Lattice gas on a chain with the infinite-range repulsion 256(3/4)ʳ, altered at short range

Each site of an infinite chain holds at most one classical particle, and every pair at distance r costs V(r) = 256(3/4)ʳ, except that V(3) = 81 and V(4) = 108. Bound the least energy per site, E₀, over all configurations of density θ = 1/4, 3/7, 1/2 or 2/3.

Bounds, including those on the terms of a sum, are rounded outwards (lower ones down, upper ones up). Gaps come from the printed bounds.

Number the particles along the chain. The distance from one to its k-th successor is an integer with mean k/θ. If a potential U is convex, Jensen's inequality says that it costs least when that distance takes only the two nearest integers. Summing over k gives Hubbard's lower bound.

Here V = 192, 144, 81, 108, 243/4, 729/16, … is not convex, as its second difference is −15 at r = 2 and −297/4 at r = 4. The greatest convex U below V differs from it in U(2) = 273/2, U(4) = 1107/16 and U(5) = 459/8.

Another bound treats distances below R exactly, by a linear program over the frequencies of R-site windows. The positive tail can be dropped, or kept as a convex potential by extending it linearly inwards. For R = 5 the extension is 243/2, 1701/16, 729/8 and 1215/16 at r = 1, 2, 3 and 4, which leaves 141/2, 603/16, −81/8 and 513/16 for the windows. Hubbard's bound on the convex part is then added to theirs.

At θ = 1/4, k = 1 costs at least U(4) ≥ 69.187 per particle. Each further step in k adds 4 to the distances, and all those terms add at least 37.491. The sum, times θ, gives E₀ ≥ 26.669. The most even pattern, 1000 repeated, has E ≤ 36.373. Repeating 10010000 does better, with E ≤ 27.186. So Hubbard's bound leaves a gap of 1.9% of that energy. The table gives the lower bounds from windows, with their gaps.

R | tail dropped | tail kept
5 | 10.125 (63%) | 25.825 (5.0%)
6 | 13.500 (50%) | 26.669 (1.9%)
8 | 17.718 (35%) | 27.091 (0.35%)
10 | 23.387 (14%) | 27.091 (0.35%)

So 27.091 ≤ E₀ ≤ 27.186.

At θ = 3/7, k = 1 to 3 cost at least (2U(2) + U(3))/3 = 118, (U(4) + 2U(5))/3 = 61.3125 and U(7) ≥ 34.1718 per particle. Each further 3 in k adds 7 to the distances, and all those terms add at least 35.9963. The sum, times θ, gives E₀ ≥ 106.92. The most even pattern, 1010100 repeated, has E ≤ 115.58. Repeating 11010010010010 does better, with E ≤ 110.24. So Hubbard's bound leaves a gap of 3.0%.

R | tail dropped | tail kept
5 | 57.96 (47%) | 108.47 (1.6%)
6 | 75.07 (32%) | 108.74 (1.4%)
8 | 88.05 (20%) | 109.71 (0.48%)
10 | 98.50 (11%) | 110.05 (0.17%)

So 110.05 ≤ E₀ ≤ 110.24.

At θ = 1/2, k = 1 costs at least U(2) = 136.5 per particle. Each further step in k adds 2 to the distances, and all those terms add at least 173.33. The sum, times θ, gives E₀ ≥ 154.91. The most even pattern, 10 repeated, has E ≤ 178.08. Repeating 11010010 does better, with E ≤ 158.52. So Hubbard's bound leaves a gap of 2.3%.

R | tail dropped | tail kept
5 | 90.37 (43%) | 157.63 (0.56%)
6 | 111.12 (30%) | 158.10 (0.26%)
8 | 128.81 (19%) | 158.10 (0.26%)
10 | 144.03 (9.1%) | 158.25 (0.17%)

So 158.25 ≤ E₀ ≤ 158.52.

At θ = 2/3, k = 1 to 2 cost at least (U(1) + U(2))/2 = 164.25 and U(3) = 81 per particle. Each further 2 in k adds 3 to the distances, and all those terms add at least 193.81. The sum, times θ, gives E₀ ≥ 292.70. The most even pattern, 110 repeated, has E ≤ 309.28. No period of up to 18 sites does better. So Hubbard's bound leaves a gap of 5.4%.

R | tail dropped | tail kept
5 | 202.00 (35%) | 309.27 (0.0032%)
6 | 222.25 (28%) | 309.27 (0.0032%)
8 | 264.01 (15%) | 309.27 (0.0032%)
10 | 285.37 (7.7%) | 309.27 (0.0032%)

So 309.27 ≤ E₀ ≤ 309.28, which meet to within rounding.

The linear programs took 0.6 s.